A one-dimensional cluster A₂B₂ with contact forces

The real line holds two bosons A of mass 9 and two bosons B of mass 2. H = Σpᵢ²/2mᵢ + Σgᵢⱼδ(xᵢ − xⱼ) over six pairs (ħ = 1), where g(AA) = 2, g(AB) = −2 and g(BB) = −1. Is A₂B₂ stable, and where is the bottom E of its spectrum?

Decimal bounds, including those on the margin of stability, are rounded outwards (lower ones down, upper ones up). Percentages come from the printed bounds.

A pair of reduced mass μ has the cusp exp(−κ|x|), with κ = −μg: κ(AA) = −2 × 9/2 = −9, κ(AB) = 2 × 18/11 = 36/11 and κ(BB) = 1 × 1 = 1. So AB is bound at −½ × 36/11 × 2 = −36/11 and B₂ is bound at −½ × 1 × 1 = −1/2.

Hall–Post: the internal kinetic energy is the sum of the pairs' relative ones with weights (mᵢ + mⱼ)/22, and each weight divides that pair's energy. Dropping the AA repulsion leaves E ≥ −4 × (36/11)/(1/2) − (1/2)/(2/11) = −1273/44 ≥ −28.9319.

Barta: E is at least the least Hψ/ψ of any positive ψ. The product ψ of the six cusps cancels every δ, and decays in each gap at the rate a = Σκ of the pairs spanning it. With vᵢ = −∂ᵢ ln ψ/mᵢ, the four orderings up to reflection have
ordering | a | v | Hψ/ψ = −Σ½mv²
AABB | −27/11, 144/11, 83/11 | 3/11, −19/11, 61/22, 83/22 | −81/242 − 3249/242 − 3721/484 − 6889/484 = −785/22
ABAB | −27/11, −16/11, 83/11 | 3/11, −1/2, −1, 83/22 | −81/242 − 1/4 − 9/2 − 6889/484 = −425/22
ABBA | −27/11, −16/11, −27/11 | 3/11, −1/2, 1/2, −3/11 | −81/242 − 1/4 − 1/4 − 81/242 = −283/242
BAAB | 83/11, −16/11, 83/11 | −83/22, 1, −1, 83/22 | −6889/484 − 9/2 − 9/2 − 6889/484 = −9067/242
The least value, in BAAB, proves E ≥ −9067/242 ≥ −37.4670. The rate between A and AB₂ is −27/11, so ψ is not normalizable and is no trial state.

The v need not be a gradient. Squaring ∂ᵢ + mᵢvᵢ proves E ≥ −max Σ½mv² whenever the separation speeds of two neighbours, before and after their exchange, add up to at least −2g: −4 for AA, 4 for AB and 2 for BB. The optimum rounds to this, with v reversed and negated in mirror images.
ordering | v | Σ½mv²
AABB | 0, −1.11, 2.01, 3.01 | 18.64465
ABAB | −1.09, −0.46, 0.42, 3.5 | 18.60185
ABBA | −1.42, −0.5, 0.5, 1.42 | 18.6476
BAAB | −2.76, 0.61, −0.62, 2.75 | 18.58435
In AABB, for instance, AA has 2 × (−1.11) = −2.22, AB has 3.12 + 0.88 = 4 with ABAB and BB has 2 × 1 = 2. Hence E ≥ −18.6476.

For an upper bound, let the rate in a gap depend freely on the two groups that it separates: a = 5.4 for A–AB₂, 6.5 for B–A₂B, 11.8 for A₂–B₂ and 5.9 for AB–AB.
ordering | probability | v | Σ½mv² | contacts Σga
AABB | 0.1986 | −0.6, −32/45, 2.65, 3.25 | 21.48 | 10.8 − 23.6 − 6.5 = −19.3
ABAB | 0.3973 | −0.6, −0.25, −1/15, 3.25 | 12.27 | −10.8 − 11.8 − 13 = −35.6
ABBA | 0.2391 | −0.6, −0.25, 0.25, 0.6 | 3.365 | −10.8 − 5.9 − 10.8 = −27.5
BAAB | 0.1650 | −3.25, 1/15, −1/15, 3.25 | 21.17 | −13 + 11.8 − 13 = −14.2
The unrounded entries give E ≤ −13.4581, and sums of 3, 8 and 24 such functions, with identical particles told apart and then symmetrized, give −14.2917, −14.7031 and −14.8000 (1.5 s).

Against E ≤ −14.8000, relative gaps are 95% for Hall–Post, 153% for Barta and 26% for the unrounded v, whose bound is −18.6150 (10 ms). Dropping the AA repulsion lowers that to −20.750. Uncertified, the optimum's multipliers (and the trial state) give probability 0.309 (0.409) to ABAB, 0.332 (0.236) to AABB and 0.085 (0.180) to ABBA, the trial state's three likeliest orderings, while ⟨δ⟩ is under 0.01 (1.38) for AA, 4.26 (3.67) for AB and 3.16 (2.87) for BB.

The same bound on the fragments gives thresholds of at least −8.6285 for A + AB₂, at least −7.7282 for B + A₂B, −72/11 for AB + AB and −1/2 for A₂ + B₂. So A₂B₂ is stable, by at least 6.1715, or about 42% of |E|.